Seven impenetrable particles of unequal masses

Point particles of masses 2, 1, 2, 3, 2, 2 and 3 keep that order in a hard box of length 1. H = −Σ(1/mᵢ)∂ᵢ², and ψ vanishes at every contact, so this is a billiard in a 7-simplex. Bound its ground energy E, in units of π².

Bounds are rounded outwards (lower ones down, upper ones up). Percentages come from the printed bounds.

Equal masses m are free fermions with E = 140/m, and adding mass lowers E, so 140/3 ≤ E ≤ 140.

Let s₀, …, s₇ be the gaps. Their product φ is positive, and its local energy Hφ/φ, whose minimum is a lower bound (Barta), is 1/(s₀s₁) + 2/(s₁s₂) + 1/(s₂s₃) + 2/(3s₃s₄) + 1/(s₄s₅) + 1/(s₅s₆) + 2/(3s₆s₇). Apply AM–GM with the weights (7, 8, 6, 5, 6, 6, 7)/45. The resulting monomial is least at s = (7, 15, 14, 11, 11, 12, 13, 7)/90, so π²E ≥ 8×45³/(7¹⁴·8⁸·11²²·12³⁰·13¹³·14²¹·15²⁰·21⁷)^(1/45), or E ≥ 42.78.

Dropping the kinetic energy of every (k + 1)-th particle turns it into a wall that may stand anywhere. A block between walls costs e/length², and by Hölder the blocks together cost at least (Σ∛e)³. Unequal blocks are triangles and tetrahedra, certified by finite elements. Their e and all cube roots are rounded down.

k | frozen particles | blocks' masses and e | cost
1 | 1, 3, 5, 7 | (1) 1; (3) 1/3; (2) 1/2 | (1 + 0.693 + 0.793)³ ≥ 15.36
1 | 2, 4, 6 | (2) 1/2; (2) 1/2; (2) 1/2; (3) 1/3 | (0.793 + 0.793 + 0.793 + 0.693)³ ≥ 28.99
2 | 1, 4, 7 | (1, 2) 3.643; (2, 2) 5/2 | (1.538 + 1.357)³ ≥ 24.26
2 | 2, 5 | (2) 1/2; (2, 3) 2.062; (2, 3) 2.062 | (0.793 + 1.272 + 1.272)³ ≥ 37.15
2 | 3, 6 | (2, 1) 3.643; (3, 2) 2.062; (3) 1/3 | (1.538 + 1.272 + 0.693)³ ≥ 42.98
3 | 1, 5 | (1, 2, 3) 8.116; (2, 3) 2.062 | (2.009 + 1.272)³ ≥ 35.31
3 | 2, 6 | (2) 1/2; (2, 3, 2) 6.265; (3) 1/3 | (0.793 + 1.843 + 0.693)³ ≥ 36.89
3 | 3, 7 | (2, 1) 3.643; (3, 2, 2) 6.125 | (1.538 + 1.829)³ ≥ 38.17
3 | 4 | (2, 1, 2) 8.892; (2, 2, 3) 6.125 | (2.071 + 1.829)³ ≥ 59.31

Each particle moves in k of its k + 1 rows, so E ≥ 15.36 + 28.99 ≥ 44.35, E ≥ (24.26 + 37.15 + 42.98)/2 ≥ 52.19 and E ≥ (35.31 + 36.89 + 38.17 + 59.31)/3 ≥ 56.56. From above, try Πsᵃ, with a power a for each gap.

gap | adjacent Σ1/m | a | Σ(1/m)/(2a − 1) | mean s
s₀ | 1/2 | 5/4 | 1/3 | 3.5/31.5 = 0.111
s₁ | 1/2 + 1 = 3/2 | 7/4 | 3/5 | 4.5/31.5 = 0.143
s₂ | 1 + 1/2 = 3/2 | 7/4 | 3/5 | 4.5/31.5 = 0.143
s₃ | 1/2 + 1/3 = 5/6 | 3/2 | 5/12 | 4/31.5 = 0.127
s₄ | 1/3 + 1/2 = 5/6 | 3/2 | 5/12 | 4/31.5 = 0.127
s₅ | 1/2 + 1/2 = 1 | 3/2 | 1/2 | 4/31.5 = 0.127
s₆ | 1/2 + 1/3 = 5/6 | 3/2 | 5/12 | 4/31.5 = 0.127
s₇ | 1/3 | 1 | 1/3 | 3/31.5 = 0.095

With Σ(2a + 1) = 31.5 and the fourth column's sum, Dirichlet's integral gives π²E ≤ 30.5×29.5×(217/60)/4. A polynomial factor improves on it:

degree | terms | E ≤ | excess over 59.31 | time
0 | 1 | 82.43 | 39% | 5 ms
1 | 8 | 81.93 | 38% | 6 ms
2 | 36 | 75.91 | 28% | 8 ms
3 | 120 | 74.54 | 26% | 20 ms

So 59.31 ≤ E ≤ 74.54, where the lower bound is the cost of freezing particle 4, since each row is a bound by itself. The last trial state has the mean gaps (0.105, 0.151, 0.151, 0.125, 0.124, 0.130, 0.123, 0.091).